Cutting planes from counting electrons and coupling spins: 8 electrons in 8 orbitals of triplet tetramethyleneethane with its C1–C2–C4–C5 dihedral at 150°

Triplet tetramethyleneethane (C₆H₈, SMILES C=C([CH2])C(=C)[CH2], with its heavy atoms numbered from the left), turned about its C2–C4 bond so that the dihedral C1–C2–C4–C5 is 150° (from 129°). Bond lengths in Å: C1–C2, C2–C3, C4–C5, C4–C6 1.38; C2–C4 1.49. We keep 8 electrons in 8 localized ROHF/6-31G orbitals of the triplet, and freeze the other 36. Filled in the mean field: 1 = σ(C2–C4), 2 = π(C1–C2–C3), 3 = π(C5–C4–C6). Half filled: 4 = p(C1) − p(C3), 5 = p(C5) − p(C6). Empty: 6 = π*(C1–C2–C3), 7 = π*(C5–C4–C6), 8 = σ*(C2–C4).

H = Σ h_pq E_pq + ½ Σ (pq|rs)(E_pq E_rs − δ_qr E_ps), where E_pq = a_p†a_q + b_p†b_q, and a and b annihilate up and down electrons. Our bounds are for this finite model, defined by these rounded integrals, with h_pq = h_qp, (pq|rs) = (qp|rs) = (rs|pq) and all others zero. Repulsion integrals under 10 were replaced by their mean field. All energies are in millihartree.
h11 = −3421, h22 = −2442, h33 = −2442, h44 = −1924, h55 = −1924, h66 = −2142, h77 = −2142, h88 = −2421, h23 = −98, h26 = 369, h27 = 12, h36 = 12, h37 = 369, h45 = 6, h67 = 16
(11|11) = 704, (11|22) = 368, (11|33) = 368, (11|44) = 262, (11|55) = 262, (11|66) = 405, (11|77) = 405, (11|88) = 656, (22|22) = 399, (22|33) = 215, (22|44) = 346, (22|55) = 180, (22|66) = 417, (22|77) = 223, (22|88) = 371, (33|33) = 399, (33|44) = 180, (33|55) = 346, (33|66) = 223, (33|77) = 417, (33|88) = 371, (44|44) = 375, (44|55) = 158, (44|66) = 358, (44|77) = 183, (44|88) = 265, (55|55) = 375, (55|66) = 183, (55|77) = 358, (55|88) = 265, (66|66) = 459, (66|77) = 233, (66|88) = 414, (77|77) = 459, (77|88) = 414, (88|88) = 661
(12|12) = 18, (13|13) = 18, (16|16) = 23, (17|17) = 23, (18|18) = 157, (24|24) = 97, (26|26) = 97, (28|28) = 12, (35|35) = 97, (37|37) = 97, (38|38) = 12, (46|46) = 93, (57|57) = 93, (68|68) = 23, (78|78) = 23
(11|23) = 28, (11|26) = −116, (11|37) = −116, (11|67) = −23, (22|18) = 72, (22|26) = −53, (22|27) = 21, (22|36) = −20, (22|37) = −36, (22|67) = −11, (33|18) = −72, (33|26) = −36, (33|27) = −20, (33|36) = 21, (33|37) = −53, (33|67) = −11, (44|18) = 38, (44|26) = 35, (44|27) = 18, (44|36) = −18, (44|37) = −22, (55|18) = −38, (55|26) = −22, (55|27) = −18, (55|36) = 18, (55|37) = 35, (66|18) = 91, (66|23) = 10, (66|26) = −66, (66|27) = 22, (66|36) = −22, (66|37) = −40, (66|67) = −14, (77|18) = −91, (77|23) = 10, (77|26) = −40, (77|27) = −22, (77|36) = 22, (77|37) = −66, (77|67) = −14, (88|23) = 25, (88|26) = −118, (88|37) = −118, (88|67) = −28
(12|13) = 11, (12|16) = −19, (12|28) = 13, (12|68) = −18, (13|17) = −19, (13|38) = −13, (13|78) = 18, (16|28) = −15, (16|68) = 21, (17|38) = 15, (17|78) = −21, (18|26) = −42, (18|27) = 17, (18|36) = −17, (18|37) = 42, (23|26) = −11, (23|37) = −11, (24|35) = −11, (24|46) = 90, (24|47) = 10, (26|37) = 13, (26|67) = 13, (28|68) = −16, (35|56) = 10, (35|57) = 90, (37|67) = 13, (38|78) = −16

How far can a lower bound on the energy E of the lowest triplet be raised by linear inequalities that can be derived by hand, with no new matrix conditions? The variational 2-RDM (two-electron reduced density matrix) lower bound, or bootstrap, is a semidefinite program. Its unknowns are the one- and two-body moments (expectation values), and it minimizes ⟨H⟩ under conditions that the true state meets. The moments that it finds, the minimizer, need not be those of any state. They can be taken real, and averaged over spin rotations and the changes of orbitals' signs that leave H unchanged. For an open shell, averaging over rotations makes the program smaller but the bound weaker. We start with the sum rules ⟨N⟩ = 8, ⟨E_pq N⟩ = 8⟨E_pq⟩ and ⟨S²⟩ = 2, and with ⟨O†O⟩ ≥ 0 for every O that removes two electrons (the P condition), adds two (Q) or moves one (G). At each step we try several further conditions, and keep the cheapest that gains at least half as much as the best.

For orbital 1, say, α1 = a1†a1, β1 = b1†b1, α1′ = 1 − α1, n1 = E11, m1 = 2 − n1, S1 is its spin, and z1 and s1 project on zero and single occupation. A configuration lists the number of electrons in each orbital. The upper bound comes from a truncated configuration-interaction (CI) trial state, here multireference CISD (up to two electrons moved from 22211000, 21211100 or 22111010), at −12205.289. Its main configurations, with their weights rounded down, are 22211000 85.9%, 21211100 4.5%, 22111010 4.5%, 20211200 1.4%, 22011020 1.4%, 02211002 0.46%. We build several such states with the help of full CI, which is affordable here, and pick one with a small error. Full CI also guides the search, by showing how much is left to gain. Numbers are computed in floating point unless they are called proved. Proved bounds are rounded outwards. Unproved energies and gains can be off by 1 in their last digit, as we round them so that they add up. Working uses the printed numbers, an expectation value given without working uses the unrounded moments, and a 0 may be a small number rounded.

Step 1. P, Q and G give −12227.842, which leaves a gap of 22.553. We show a few of the moments, rounded, in units of 10⁻³. We mostly pick ones that differ a lot from the trial state's, or that a test below depends on.
moment | meaning | trial state | minimizer
z2 | π(C1–C2–C3) empty | 16 | 38
z3 | π(C5–C4–C6) empty | 16 | 38
m3n7 | holes in π(C5–C4–C6) times electrons in π*(C5–C4–C6) | 114 | 165
S2·S5 | spin correlation of π(C1–C2–C3) and orbital 5 | 9 | 18
S3·S7 | spin correlation of π(C5–C4–C6) and π*(C5–C4–C6) | 11 | 5
E62² | a pair from π(C1–C2–C3) to π*(C1–C2–C3) | −236 | −308
E73² | a pair from π(C5–C4–C6) to π*(C5–C4–C6) | −236 | −308
Against the trial state, the minimizer changes the terms of H that move no electrons by +30.99. Among the others, it saves most on moving a pair from π(C1–C2–C3) to π*(C1–C2–C3) (−6.92), then a pair from π(C5–C4–C6) to π*(C5–C4–C6) (−6.92), then two electrons from σ(C2–C4) and π(C1–C2–C3) to π*(C1–C2–C3) and σ*(C2–C4) (−4.72).

To find the numbered tests, we scan thousands of simple inequalities at the minimizer, and pick a few that it breaks, favouring short ones with a large estimated gain.

(1) The spin of orbital 5 can couple to π(C1–C2–C3) only while that holds one electron, and S2·S5 is −¾ in a singlet and ¼ in a triplet. So S2·S5 ≤ ¼ s2.
⟨¼ s2 − S2·S5⟩ = ¼(24) − 18 = −12, which is impossible. The trial state gives 4.1. Mixing in 12/16.1 ≈ 75% of the trial state would repair it, so alone it can close at most that much of the gap.

(2) X = α5 + α7 − α3′ takes integer values, so X(X − 1) ≥ 0.
⟨½X(X − 1)⟩ = ⟨α3′ − α3′α5 − α3′α7 + α5α7⟩ = 50 − 36 − 40 + 14 = −12, which is impossible. The trial state gives 1.9.

(3) W = S2·S4 − 2 S2·S5 vanishes unless π(C1–C2–C3) has an unpaired electron. If only orbital 4 has one too, W ≥ −¾, and if only 5 has, W ≥ −½. If both have, W is −¼ in the quartet and ¼ ± ½√7 in the doublets. So, rounding down, W ≥ −(9/8) s2.
⟨(9/8) s2 + S2·S4 − 2 S2·S5⟩ = (9/8)(24) + (−28) − 2(18) = −37, which is impossible. The trial state gives 18. So alone it can close at most 37/55 ≈ 67% of the gap.

A triangle inequality says that the probabilities of an occupation pattern on three spin orbitals and of its opposite have a nonnegative sum.
A condition's cost is its number of Lagrange multipliers: one for an equation or inequality, and r(r + 1)/2 for each spin block with r rows, which makes 6304 for P, Q and G. Its gain is the rise in the bound when we add it and solve again.
condition | cost | gain
(1) alone | 1 | 0.233
(2) alone | 1 | 1.444
(3) alone | 1 | 0.356
(1) for every choice of orbitals | 56 | 1.622
(2) for every choice of orbitals | 56 | 3.081
(3) for every choice of orbitals | 336 | 2.046
all triangle inequalities | 1120 | 3.340
We keep (2) for every choice of orbitals, and the gap falls to 19.472.

Step 2.
moment | meaning | trial state | minimizer
z1 | σ(C2–C4) empty | 5 | 10
m1n8 | holes in σ(C2–C4) times electrons in σ*(C2–C4) | 25 | 41
m2m3 | holes in π(C1–C2–C3) times holes in π(C5–C4–C6) | 7 | 62
S3·S4 | spin correlation of π(C5–C4–C6) and orbital 4 | 9 | 21
E62² | a pair from π(C1–C2–C3) to π*(C1–C2–C3) | −236 | −304

(4) W = S1·S8 − S1·S4 vanishes unless σ(C2–C4) has an unpaired electron. If only orbital 8 has one too, W ≥ −¾, and if only 4 has, W ≥ −¼. If both have, W is 0 in the quartet and ±½√3 in the doublets. So, rounding down, W ≥ −⅞ s1.
⟨⅞ s1 + S1·S8 − S1·S4⟩ = ⅞(4) + (−3) − 5 = −4.5, which is impossible. The trial state gives 2.2. So alone it can close at most 4.5/6.7 ≈ 67% of the gap.

(5) X = α1′ + α4 − α8 takes integer values, so X(X − 1) ≥ 0.
⟨½X(X − 1)⟩ = ⟨α8 + α1′α4 − α1′α8 − α4α8⟩ = 11 + 4 − 11 − 7 = −3, which is impossible. The trial state gives 0.8. So alone it can close at most 3/3.8 ≈ 79% of the gap.

(6) The spin of orbital 4 can couple to π(C5–C4–C6) only while that holds one electron. So S3·S4 ≤ ¼ s3.
⟨¼ s3 − S3·S4⟩ = ¼(47) − 21 = −9.25, which is impossible. The trial state gives 4.1. So alone it can close at most 9.25/13.35 ≈ 69% of the gap.

condition | cost | gain
(4) alone | 1 | 0.052
(5) alone | 1 | 0.119
(6) alone | 1 | 0.069
(6) for every choice of orbitals | 56 | 0.502
(5) for every choice of orbitals | 168 | 0.202
(4) for every choice of orbitals | 336 | 0.351
(3) for every choice of orbitals | 336 | 0.435
all triangle inequalities | 1120 | 0.259
The last addition has cut the gain of all triangle inequalities from 3.340 to 0.259. We keep (6) for every choice of orbitals, and the gap falls to 18.970.

One more scan finds no promising inequality that differs much from the earlier tests, so we stop.

Erdahl's T1 condition is ⟨O†O + OO†⟩ ≥ 0 for any sum O of products of three annihilators. The three-body terms cancel. T2 is like T1, but for products of a creator followed by two annihilators. T2′ extends T2 by letting each of its two squares add its own single annihilators, on any of the same orbitals, to O.
These two additions cost 112, and close 16% of the gap. Leaving out each addition in turn would lose 1.961 and 0.502. For comparison, P, Q and G would leave 7.172 with all of T1 at a cost of 15792, or 2.086 with all of T2′ at a cost of 164856. On top of all of T2′, our inequalities would add next to nothing.

For the member of the multiplet with Sz = S, which S₊ annihilates, instead of the average over rotations, P, Q and G alone would cost 18200 and leave an energy gap of 8.801.

For the conditions that we kept, the Lagrange multipliers write H as a constant plus terms with nonnegative expectation values (a sum-of-squares certificate, too long to print). Rounding them and the trial state, checking in exact arithmetic and rounding the result outwards proves −12224.259 ≤ E ≤ −12205.288.
Evaluating the certificate in the trial state shows where the remaining gap is, rounded so as to add up: 2.444 in P, 2.262 in Q, 12.985 in G, 0.869 in (2) for every choice of orbitals and 0.410 in (6) for every choice of orbitals. Full CI gives −12206.729, so 1.440 of the gap is the trial state's own error.